Weighted cluster bounds for the extended Hubbard model on the square lattice with diagonal bonds at n = 1

Spin-½ electrons move on an infinite two-dimensional lattice. The bond vectors, in the lattice basis, are of two types:
  α (sides): (1,0), (0,1), with t = 1, V = 2
  β (diagonals): (1,1), (1,−1), with t = −0.3, V = 0.6
Each site has eight bonds.

  H = Σ_bonds [−t T_ij + V q_i q_j] + Σ_sites (U/2) q_i²,

with T_ij = Σ_σ (c†_iσ c_jσ + h.c.) and q_i = n_i − 1. Here U = 6. There is n = 1 electron per site, and e is the ground-state energy per site. How well do clusters of 2 to 8 sites bound e from below?

Bounds are rounded outwards (lower ones down, upper ones up), and levels are rounded down unless marked “about”. Unless stated otherwise, gaps and percentages come from the printed numbers.

Single bonds. Sharing each site's terms equally among its bonds writes H as a sum of two-site operators h.
  α, 2 per cell: h = −T_12 + 2 q_1 q_2 + 0.375(q_1² + q_2²). Its covalent and even ionic singlets form [[0, −2], [−2, −1.25]]. With N = 0 to 4 electrons the lowest levels are 2.75, −0.625, −0.625 − 0.125√281 ≥ −2.7204, −0.625 and 2.75.
  β, 2 per cell: h = 0.3 T_12 + 0.6 q_1 q_2 + 0.375(q_1² + q_2²). Its covalent and even ionic singlets form [[0, 0.6], [0.6, 0.15]]. The levels are 1.35, 0.075, 0.075 − 0.075√65 ≥ −0.5297, 0.075 and 1.35.
The minima add, so e ≥ 2 × (−2.7204) + 2 × (−0.5297) = −6.5002.

Upper bounds come from trial states. Uncorrelated sites, filled at random so as to minimize just the on-site terms, have energy 0. A Hartree–Fock state in a doubled cell (local spins up to 0.37, hardly any net spin) gives e ≤ −0.7650. Separate strips holding 3/4 of the bonds, in matrix-product states of bond dimension 120, give e ≤ −0.7281. A gap is the distance from a lower bound to −0.7650, relative to the energy 0.7650 gained over the uncorrelated sites.

Anderson's clusters. Averaging a ground state over the lattice's symmetries keeps its energy and gives equivalent terms equal means. So if a cluster operator h has the same total coefficient, for each type of term, as one cell of H − μ Σ q_i, then e = ⟨h⟩, which is at least the lowest level λ of h over all sectors of particle number and Sᶻ. Each bound has its own best μ, and a cluster's means refer to a mixture of the lowest states of h with the right density. The table gives the lower bound on e when each total is shared equally, and when the shares are optimized. Sites are named by position, so 10 is the site at (1,0).
row | sites | shape | bonds | largest sector | equal weights | optimized | gap | seconds
(a) | 00 01 10 | triangle | 2α 1β | 9 | −2.8138 | −2.6033 | 240% | <0.1
(b) | 00 01 10 11 | complete graph | 4α 2β | 36 | −1.6310 | −1.6310 | 113% | <0.1
(c) | 00 01 02 10 11 | five triangles | 5α 3β | 100 | −1.8058 | −1.4619 | 91% | 0.4
(d) | 00 01 02 10 11 12 | eight triangles | 7α 4β | 400 | −1.5957 | −1.3743 | 80% | 0.4
(e) | 01 02 10 11 12 20 21 | ten triangles | 8α 6β | 1225 | −1.4937 | −1.2325 | 61% | 2
(f) | 00 01 02 10 11 12 21 | ten triangles | 8α 6β | 1225 | −1.6039 | −1.2569 | 64% | 2
(g) | 00 01 02 10 11 12 20 21 | 13 triangles | 10α 7β | 4900 | −1.4138 | −1.1864 | 55% | 12
With equal weights (c) and (f) each lose to some smaller cluster. Optimized, (d) with 6 sites beats every equal-weight row.

Number the sites as listed, from 1. Row (a) has bonds α 12 13, β 23. Its optimized weights, at μ = −1.37, round to
  h = −2(T_12 + T_13)/2 + 0.6 T_23 + 2.4 q_1² + 0.6(q_2² + q_3²)/2 + 4(q_1 q_2 + q_1 q_3)/2 + 1.2 q_2 q_3 + 0.86 q_1 + 0.51(q_2 + q_3)/2.
With 0, 1, 2, … electrons the lowest levels are about 6.83, 0.71, −1.91, −2.603, −2.599, 1.74, 9.57. The proved minimum gives e ≥ −2.6033.

Row (c) has bonds α 12 14 23 25 45, β 15 24 35. Its optimized weights, at μ = −0.99, round to
  h = −0.59 T_12 − 0.39 T_14 − 0.16 T_23 − 0.5 T_25 − 0.36 T_45 + 0.28 T_15 + 0.3 T_24 + 0.02 T_35 + 0.35 q_1² + 1.76 q_2² + 0.1 q_3² + 0.27 q_4² + 0.52 q_5² + 0.81 q_1 q_2 + 0.23 q_1 q_4 + 0.95 q_2 q_3 + 1.51 q_2 q_5 + 0.5 q_4 q_5 − 0.04 q_1 q_5 + 0.8 q_2 q_4 + 0.44 q_3 q_5 + 0.24 q_1 + 0.27 q_2 − 0.01 q_3 + 0.23 q_4 + 0.26 q_5.
The levels are about 7.21, 1.49, −1.04, −1.441, −1.468, −1.462, −1.467, −1.32, −0.52, 2.88, 9.19. The proved minimum gives e ≥ −1.4680. A separate certificate, not shown, has less rounded coefficients, and its own minimum over all particle numbers gives −1.4619.

Row (d) has bonds α 12 14 23 25 36 45 56, β 15 24 26 35. Its optimized weights, at μ = −0.74, round to
  h = −(T_12 + T_23 + T_45 + T_56)/4 − 0.45(T_14 + T_36)/2 − 0.55 T_25 + 0.6(T_15 + T_24 + T_26 + T_35)/4 + 0.69(q_1² + q_3² + q_4² + q_6²)/4 + 2.31(q_2² + q_5²)/2 + 2.89(q_1 q_2 + q_2 q_3 + q_4 q_5 + q_5 q_6)/4 − 0.08(q_1 q_4 + q_3 q_6)/2 + 1.19 q_2 q_5 + 1.2(q_1 q_5 + q_2 q_4 + q_2 q_6 + q_3 q_5)/4 + 0.31(q_1 + q_3 + q_4 + q_6)/4 + 0.43(q_2 + q_5)/2.
The levels are about 7.46, 2.73, −0.40, −1.27, −1.377, −1.31, −1.375, −1.371, −1.25, −1.15, 0.02, 3.70, 8.94. The proved minimum gives e ≥ −1.3771. A separate certificate with less rounded coefficients gives −1.3743.

Row (e) has bonds α 12 14 25 34 36 45 47 67, β 13 15 24 37 46 57. In its certificate, at μ = −0.81, h is the sum over rows of the coefficient times the average of the operators.
operators | equal share | mean at equal shares (uncertified) | optimized coefficient, rounded
T_ij on α bonds, total −2:
  T_12, T_25, T_36, T_67 | 1/2 | 1.06 | −0.57
  T_14, T_34, T_45, T_47 | 1/2 | 0.77 | −1.43
T_ij on β bonds, total 0.6:
  T_13, T_57 | 1/3 | −0.75 | 0.06
  T_15, T_37 | 1/3 | −0.04 | 0.24
  T_24, T_46 | 1/3 | 0.01 | 0.3
q_i², total 3:
  q_1², q_3², q_5², q_7² | 4/7 | 0.34 | 0.97
  q_2², q_6² | 2/7 | 0.34 | 0.16
  q_4² | 1/7 | 0.39 | 1.87
q_i q_j on α bonds, total 4:
  q_1 q_2, q_2 q_5, q_3 q_6, q_6 q_7 | 1/2 | −0.16 | 0.56
  q_1 q_4, q_3 q_4, q_4 q_5, q_4 q_7 | 1/2 | −0.10 | 3.44
q_i q_j on β bonds, total 1.2:
  q_1 q_3, q_5 q_7 | 1/3 | −0.06 | 0.42
  q_1 q_5, q_3 q_7 | 1/3 | −0.01 | −0.03
  q_2 q_4, q_4 q_6 | 1/3 | −0.01 | 0.81
q_i, total 0.81:
  q_1, q_3, q_5, q_7 | 4/7 | −0.02 | 0.39
  q_2, q_6 | 2/7 | −0.002 | 0.18
  q_4 | 1/7 | 0.08 | 0.24
The levels are about 7.39, 1.40, −1.13, −1.18, −1.243, −1.229, −1.232, −1.233, −1.226, −1.226, −1.14, −0.83, −0.51, 2.53, 9.01. The proved minimum gives e ≥ −1.2426. A separate certificate with less rounded coefficients gives −1.2325. Equal weights let ⟨T_24⟩ exceed ⟨T_13⟩ by 0.76, and the optimum brings both to about −0.12.

Reweighting (e) gains 0.2612, or 36% of its gap at equal weights. By the unrounded bounds of separate runs, reweighting only T_ij gives 30% of that gain, only q_i q_j gives 13%, only q_i² gives 1% and only q_i gives 1%. Reweighting all but T_ij gives 45%, all but q_i q_j gives 63%, all but q_i² gives 37% and all but q_i gives 98%.

The gap 0.4675 of (e) splits among the terms of H by the difference of their uncertified means:
term | coefficient per site | mean in the bound | in the best trial state | part of the gap
T_ij on α bonds | −2 | 0.84663 | 0.62438 | 0.4445
T_ij on β bonds | 0.6 | −0.12397 | 0.00000 | 0.0744
q_i² | 3 | 0.33005 | 0.22809 | −0.3059
q_i q_j on α bonds | 4 | −0.11724 | −0.04873 | 0.2740
q_i q_j on β bonds | 1.2 | 0.01171 | −0.00464 | −0.0196
These approximate parts add up to 0.4674.

Result: −1.1864 ≤ e ≤ −0.7650, a gap of 55%. The lower bound comes from row (g), by a separate certificate that is not shown.